Sturm sequences for eleven bosons that pair into molecules

Atoms a and molecules b are bosons with a†a + 2b†b = 11, and H = Ub†²b² + δb†b + g(b†a² + h.c.). Enclose the two lowest levels E₀ and E₁ for
  (a) U = 1, δ = 2, g = 2
  (b) U = 3, δ = −6, g = 1
  (c) U = −1, δ = 4, g = 3
  (d) U = 1, δ = 8, g = 2

Bounds are rounded outwards (lower ones down, upper ones up), and square roots are rounded up. Percentages come from the rounded numbers as printed, and are rounded up.

(a) In the states with k molecules, for k = 0 to 5, H is tridiagonal, and the squared element from k to k + 1 is cₖ = g²(k + 1)(11 − 2k)(10 − 2k). The diagonal is d = (0, 2, 6, 12, 20, 30), and c = (440, 576, 504, 320, 120). With √c ≤ (21, 24, 22.5, 17.9, 11), Gershgorin gives E₀ ≥ −43. Gaussian elimination writes H − E as a sum of squares, weighted by the pivots q₀ = d₀ − E and qₖ₊₁ = dₖ₊₁ − E − cₖ/qₖ. By Sylvester's law of inertia, as many are negative as there are levels below E. They are exact fractions, shown rounded:
E | pivots (rounded) | levels below E
−33.2 | 33.20, 21.95, 12.95, 6.30, 2.37, 12.64 | 0
−33.1 | 33.10, 21.81, 12.69, 5.37, −6.46, 81.67 | 1
−11.6 | 11.60, −24.33, 41.27, 11.39, 3.50, 7.34 | 1
−11.5 | 11.50, −24.76, 40.76, 11.14, 2.76, −1.92 | 2
So −33.2 < E₀ < −33.1 and −11.6 < E₁ < −11.5. E₁ − E₀ is 21.6 to within 0.5%.

(b) The diagonal is d = (0, −6, −6, 0, 12, 30), and c = (110, 144, 126, 80, 30). With √c ≤ (10.5, 12, 11.3, 9, 5.5), Gershgorin gives E₀ ≥ −29.3.
E | pivots (rounded) | levels below E
−23.4 | 23.40, 12.70, 6.06, 2.61, 4.75, 47.09 | 0
−23.3 | 23.30, 12.58, 5.85, 1.77, −9.90, 56.33 | 1
−9.6 | 9.60, −7.86, 21.92, 3.85, 0.84, 3.76 | 1
−9.5 | 9.50, −8.08, 21.32, 3.59, −0.78, 78.12 | 2
So −23.4 < E₀ < −23.3 and −9.6 < E₁ < −9.5. E₁ − E₀ is 13.8 to within 0.8%.

(c) The diagonal is d = (0, 4, 6, 6, 4, 0), and c = (990, 1296, 1134, 720, 270). With √c ≤ (31.5, 36, 33.7, 26.9, 16.5), Gershgorin gives E₀ ≥ −63.7.
E | pivots (rounded) | levels below E
−53 | 53.00, 38.32, 25.18, 13.96, 5.44, 3.38 | 0
−52.9 | 52.90, 38.19, 24.96, 13.47, 3.44, −25.59 | 1
−28.2 | 28.20, −2.91, 480.12, 31.84, 9.59, 0.03 | 1
−28.1 | 28.10, −3.13, 447.98, 31.57, 9.29, −0.96 | 2
So −53 < E₀ < −52.9 and −28.2 < E₁ < −28.1. E₁ − E₀ is 24.8 to within 0.5%.

(d) The diagonal is d = (0, 8, 18, 30, 44, 60), and c = (440, 576, 504, 320, 120). With √c ≤ (21, 24, 22.5, 17.9, 11), Gershgorin gives E₀ ≥ −37.
E | pivots (rounded) | levels below E
−25.9 | 25.90, 16.91, 9.84, 4.68, 1.57, 9.43 | 0
−25.8 | 25.80, 16.75, 9.40, 2.20, −75.58, 87.39 | 1
−1.4 | 1.40, −304.89, 21.29, 7.73, 3.98, 31.26 | 1
−1.3 | 1.30, −329.16, 21.05, 7.36, 1.80, −5.24 | 2
So −25.9 < E₀ < −25.8 and −1.4 < E₁ < −1.3. E₁ − E₀ is 24.5 to within 0.5%.